Boundary terms in a cluster bound for the extended Hubbard model on the two-leg ladder at n = 1/2

Spin-½ electrons move on an infinite one-dimensional lattice with sites A and B in each cell. Each cell's bonds, with the far end's cell offset in brackets, are of two types:
  α (legs): A–A(1), B–B(1), with t = 1, V = 3
  β (rungs): A–B, with t = 0.5, V = 1.5
Each site has three bonds.

  H = Σ_bonds [−t T_ij + V n_i n_j] + Σ_sites U d_i,

with T_ij = Σ_σ (c†_iσ c_jσ + h.c.), n_i = n_i↑ + n_i↓ and d_i = n_i↑ n_i↓. Here U = 16. There are n = 1/2 electrons per site, or 1 per cell, and e is the ground-state energy per site.

Take the cluster A0 B0 A1 B1 A2 B2, with sites numbered 1 to 6 in that order. Sites are named by position, so B1 is site B of cell 1. Which equalities between the means of equivalent operators raise its lower bound on e most, starting from equal weights?

Bounds are rounded outwards (lower ones down, upper ones up). Gaps and percentages come from the printed numbers.

Averaging a ground state over the lattice's symmetries keeps its energy and gives equivalent terms equal means. All sites are equivalent. So if a cluster operator h has the same total coefficient, for each type of term, as one cell of H − μ Σ n_i, then 2e − μ = ⟨h⟩, which is at least the lowest level λ of h over all sectors of particle number and Sᶻ. Each bound has its own best μ, and a cluster's means refer to a mixture of the lowest states of h with the right density. The cluster has the bonds α 13 24 35 46, β 12 34 56. Equal weights give
  h = −0.5(T_13 + T_24 + T_35 + T_46) − (1/6)(T_12 + T_34 + T_56) + (16/3)(d_1 + d_2 + d_3 + d_4 + d_5 + d_6) + 1.5(n_1 n_3 + n_2 n_4 + n_3 n_5 + n_4 n_6) + 0.5(n_1 n_2 + n_3 n_4 + n_5 n_6) − μ[(1/3)(n_1 + n_2 + n_3 + n_4 + n_5 + n_6)],
and e ≥ −0.4465 at μ ≈ 2.23. The largest sector has 400 states. Some of the means that should agree are (uncertified)
  T_12 0.323, T_34 0.075;
  n_1 n_2 0.171, n_3 n_4 0.084;
  n_1 0.557, n_3 0.386.

Upper bounds come from trial states. Uncorrelated sites, filled at random so as to minimize just the on-site terms, have energy 0.9375. A Hartree–Fock state in a doubled cell (local spins up to 0.46, hardly any net spin, densities that differ by up to 0.83 on equivalent sites) gives e ≤ −0.2246. Matrix-product states of bond dimension 16, 40 and 100 give e ≤ −0.2352, −0.2373 and −0.2377. A gap is the distance from a lower bound to −0.2377, relative to the energy 0.9375 + 0.2377 = 1.1752 gained over the uncorrelated sites.

If operators F and G are equivalent in the lattice, a multiple of F − G may be added to h, and the best one forces ⟨F⟩ = ⟨G⟩. Below, operators are averaged over the permutations generated by (1 2)(3 4)(5 6) and (1 5)(2 6). We write S_i for the spin at i, X_ij = Σ_σ (c†_iσ c_jσ + h.c.) n_i,−σ and S_ij = ½ c†_i σ c_j + h.c. (σ being the Pauli matrices). For the five types of operator whose means disagree most, among simple ones on up to three orbitals, imposing just the most violated relation gives
  T_12 − T_34, with mean 0.248: e ≥ −0.4320;
  n_1 − n_3, with mean 0.171: e ≥ −0.4146;
  n_1 T_24 − n_3 T_24, with mean 0.157: e ≥ −0.4244;
  n_1 n_2 − n_3 n_4, with mean 0.087: e ≥ −0.4366;
  n_3 T_12 − n_1 T_34, with mean 0.080: e ≥ −0.4399.
Each step below makes such trials and keeps the best, reoptimizing all coefficients. An arrow is a translation, and ~ another symmetry.
step | F | G | their sites | ⟨F⟩, ⟨G⟩ before | both after | lower bound | its rise as a share of the starting gap
1 | n_1 | n_3 | A0 → A1 | 0.557, 0.386 | 0.500 | −0.4146 | 15%
2 | n_3 n_4 | n_1 n_2 | A1 B1 → A0 B0 | 0.170, 0.102 | 0.135 | −0.3691 | 22%
3 | X_31 | X_13 | A1 A0 ~ A0 A1 | 0.068, 0.025 | 0.037 | −0.3580 | 5.3%
4 | S_1·S_34 | S_3·S_12 | A0 A1 B1 ~ A1 A0 B0 | −0.028, −0.066 | −0.017 | −0.3522 | 2.8%
5 | n_3 T_12 | n_1 T_34 | A1 A0 B0 ~ A0 A1 B1 | 0.142, 0.032 | 0.099 | −0.3423 | 4.7%
6 | S_1·S_23 | S_3·S_14 | A0 B0 A1 ~ A1 A0 B1 | −0.025, −0.037 | −0.031 | −0.3399 | 1.1%
7 | n_1 T_24 | n_3 T_24 | A0 B0 B1 ~ A1 B0 B1 | 0.308, 0.295 | 0.298 | −0.3386 | 0.6%
8 | n_1 S_2·S_3 | n_3 S_1·S_4 | A0 B0 A1 ~ A1 A0 B1 | 0.001, −0.006 | −0.005 | −0.3369 | 0.8%
9 | X_32 | X_14 | A1 B0 ~ A0 B1 | 0.030, 0.019 | 0.023 | −0.3364 | 0.2%

At step 2 the largest mismatch, 0.208 between T_12 and T_34, would have gained 0.0091, against 0.0455 for the one kept. Steps 3, 4, 5, 6, 7, 8 and 9 bring in operators that h did not contain. Rounded to three decimals, the final certificate, at μ = 3.332, adds to h
  2.441(n_1 − n_3) + 1.886(n_3 n_4 − n_1 n_2) + 0.824(X_31 − X_13) + 0.543(S_1·S_34 − S_3·S_12) + 0.398(n_3 T_12 − n_1 T_34) + 0.986(S_1·S_23 − S_3·S_14) + 0.446(n_1 T_24 − n_3 T_24) + 0.693(n_1 S_2·S_3 − n_3 S_1·S_4) + 0.194(X_32 − X_14).
With 0, 1, 2, … electrons the lowest levels are about 0.00, −2.74, −4.005, −4.005, −4.005, −3.50, −0.61, 4.53, 9.79, 15.83, 22.46, 33.87, 48.67. The proved minimum gives e ≥ [−4.0047 + 3.332]/2 ≥ −0.3364.

Optimizing the weights of H's terms imposes 4 relations and gives −0.3533. Whole families, with P_ij = c†_i↑ c†_i↓ c_j↓ c_j↑ + h.c., Y_ij = Σ_σ (c†_iσ c_jσ + h.c.)(n_i,−σ − n_j,−σ)² and R_kij = c†_k↑ c†_k↓ (c_i↓ c_j↑ + c_j↓ c_i↑) + h.c., add to that:
family | more relations | lower bound | share of that gap closed
+ S_k·S_ij | 3 | −0.3389 | 12%
+ X_ij | 3 | −0.3500 | 2.9%
+ n_k T_ij | 3 | −0.3514 | 1.6%
+ R_kij | 3 | −0.3519 | 1.2%
+ n_i d_j | 3 | −0.3523 | 0.9%
+ Y_ij | 1 | −0.3524 | 0.8%
+ n_k S_i·S_j | 3 | −0.3527 | 0.5%
+ S_i·S_j | 1 | −0.3528 | 0.4%
+ d_k T_ij | 3 | −0.3530 | 0.3%
+ P_ij | 1 | −0.3531 | 0.2%
+ n_k n_i n_j | 1 | −0.3532 | 0.1%
+ d_k S_i·S_j | 3 | −0.3532 | 0.1%
+ the families on up to two orbitals together | 10 | −0.3482 | 4.4%
+ the families on up to three orbitals together | 29 | −0.3329 | 18%
The first eight families' largest mismatches at the optimized weights are S_1·S_34 −0.031 against S_3·S_12 −0.072; X_32 0.031 against X_14 0.014; n_1 T_23 0.054 against n_3 T_14 0.042; R_123 0.025 against R_314 0.018; n_3 d_2 0.0014 against n_1 d_4 0.0011; Y_34 0.038 against Y_12 0.023; n_1 S_2·S_4 −0.021 against n_3 S_2·S_4 −0.022; S_1·S_2 −0.001 against S_3·S_4 −0.016.
The family d_i d_j, with one relation, gains next to nothing alone and has no row. The last row took 1 s from a warm start, and the nine chosen relations reach 97% of its gain over their starting point.

The gap 0.0952 of the best bound splits among the terms of H by the difference of their uncertified means:
term | coefficient per site | mean in the bound | in the best trial state | part of the gap
d_i | 16 | 0.0014 | 0.0007 | −0.011
T_ij on α bonds | −1 | 0.5965 | 0.4264 | 0.170
n_i n_j on α bonds | 3 | 0.0669 | 0.0502 | −0.050
T_ij on β bonds | −0.25 | 0.2222 | 0.1497 | 0.018
n_i n_j on β bonds | 0.75 | 0.1284 | 0.0864 | −0.032

Result: −0.3329 ≤ e ≤ −0.2377, a gap of 8.1%. The lower bound comes from adding the families on up to three orbitals together, by a separate certificate that is not shown. The best mean-field energy found, −0.2246, is too high by 0.0131 to 0.1083.